Ground-state energy of a 2:1 mixture of vortices with Z = 1 and 26 in 2 dimensions

Classical vortices of the species P and Q, with charges Z = 1 and 26, fill a plane in the proportions 2:1. The pair energy is −Z_i Z_j ln r. A rigid background of charge density −1 neutralizes them, so a formula unit takes the area 28. Bound E₀, the infimum of the energy per formula unit P₂Q over all periodic arrangements, with any cell.

Bounds are rounded outwards (lower ones down, upper ones up). Gaps and other differences come from the printed bounds.

Spread each charge over a disc of radius a. That can only lower the repulsions, and the smeared system's field energy is nonnegative. Undoing the self-energy and the change in the background's attraction leaves (Z²/2)(ln a − 1/4) − πZa²/4 per particle (Onsager, Lieb and Narnhofer). With one radius for all, the best area is ΣZ²/ΣZ = 678/28, so a = 2.776 and E₀ ≥ 91.9 (bounds use the unrounded a). It's better to let each cover just the background that it neutralizes, which gives Z²(½ ln a − 3/8):
species | a | bound per particle | number
P | 0.56419 | −0.66119 | 2
Q | 2.8768 | 103.65896 | 1
The sum is E₀ ≥ 102.3365.

Neutral crystals can coexist as thick slabs, and their energies add. The table gives Ewald energies per particle. It has the pure crystals and the best compounds tried (overall or for this composition), whose free parameters are tuned within a range.
formula | structure type | if unmixed | change | value, at most
P | triangular | – | – | −0.660558
Q | triangular | – | – | 104.080625
PQ | honeycomb | 51.710034 | 0.031 | 51.740581
P₂Q | centred honeycomb | 34.253170 | −0.12 | 34.131082
P₂Q | double rows (b/a = 2) | 34.253170 | 0.071 | 34.323788
P₂Q | snub square | 34.253170 | 1.7 | 35.971018
P₄Q | squares in squares | 20.287679 | −0.014 | 20.273215
P₆Q | triangles in triangles | 14.302468 | −0.013 | 14.289053
The lowest combination with the right composition is P₂Q, with E ≤ 102.3933. Here P₂Q is p6mm with a = 5.686, Q at (0, 0), P at (1/3, 2/3). This state is 0.0568 above the better smearing bound. Overlaps account (from unrounded values) for 15.4% (P–Q) and 0.7% (Q–Q), and field energy for the rest.

More generally, replace each pair energy by a smooth h_ij(r) that is no larger. If the matrix of Fourier transforms ĥ_ij(k) is positive semidefinite, the sum of h over all pairs and self-pairs is a sum of squares over k, so keeping k = 0 alone gives E₀ ≥ [Σ n_i n_j ∫(h_ij − v_ij)/28 − Σ n_i h_ii(0)]/2, where n = 2, 1 and v_ij is the true pair energy. A semidefinite program takes h_ij as a Gaussian-smoothed pair energy plus a polynomial in r² times a Gaussian, and interval arithmetic verifies it. Its dual is the relaxed optimum, a set of neighbour shells (uncertified, and counted only above 0.02 neighbours) that no crystal need have. The uniform discs aren't among these functions, which is why a low degree can do worse. The table has the nearest shell of each kind of pair. Gaps are relative to ΣZ² = 678, the coupling of a formula unit.
method | P around P | Q around P | Q around Q | lower bound | gap | seconds (per Gaussian width)
one radius | – | – | – | 91.9 | 1.5% | –
own radii | – | – | – | 102.3365 | 0.0084% | –
degree 3 | 15.6 at 1.50 | – | – | 99.95 | 0.36% | 0.2
degree 7 | 1.95 at 1.08 | 2.78 at 3.42 | 5.89 at 5.62 | 102.265 | 0.019% | 0.4
degree 15 | 1.05 at 1.05 | 2.8 at 3.34 | 5.71 at 5.63 | 102.3705 | 0.0034% | 0.8
degree 25 | 0.99 at 1.05 | 2.79 at 3.34 | 5.71 at 5.63 | 102.3739 | 0.0029% | 1.3
So 102.3739 ≤ E₀ ≤ 102.3933. For comparison, P₂Q has 3 P around P at 3.28, 3 Q around P at 3.28 and 6 Q around Q at 5.69.

Do the species mix? For one species with Z = 1 at density 1, the same method proves an energy ε of at least −0.66055872 per particle. By scaling, a fully separated state, whatever its crystals, has E ≥ Σ n Z²(ε + ¼ ln Z) ≥ 102.7595, and the pure crystals above give E ≤ 102.7596. The combination above is lower, so mixing saves between 0.3662 and 0.3857 per formula unit.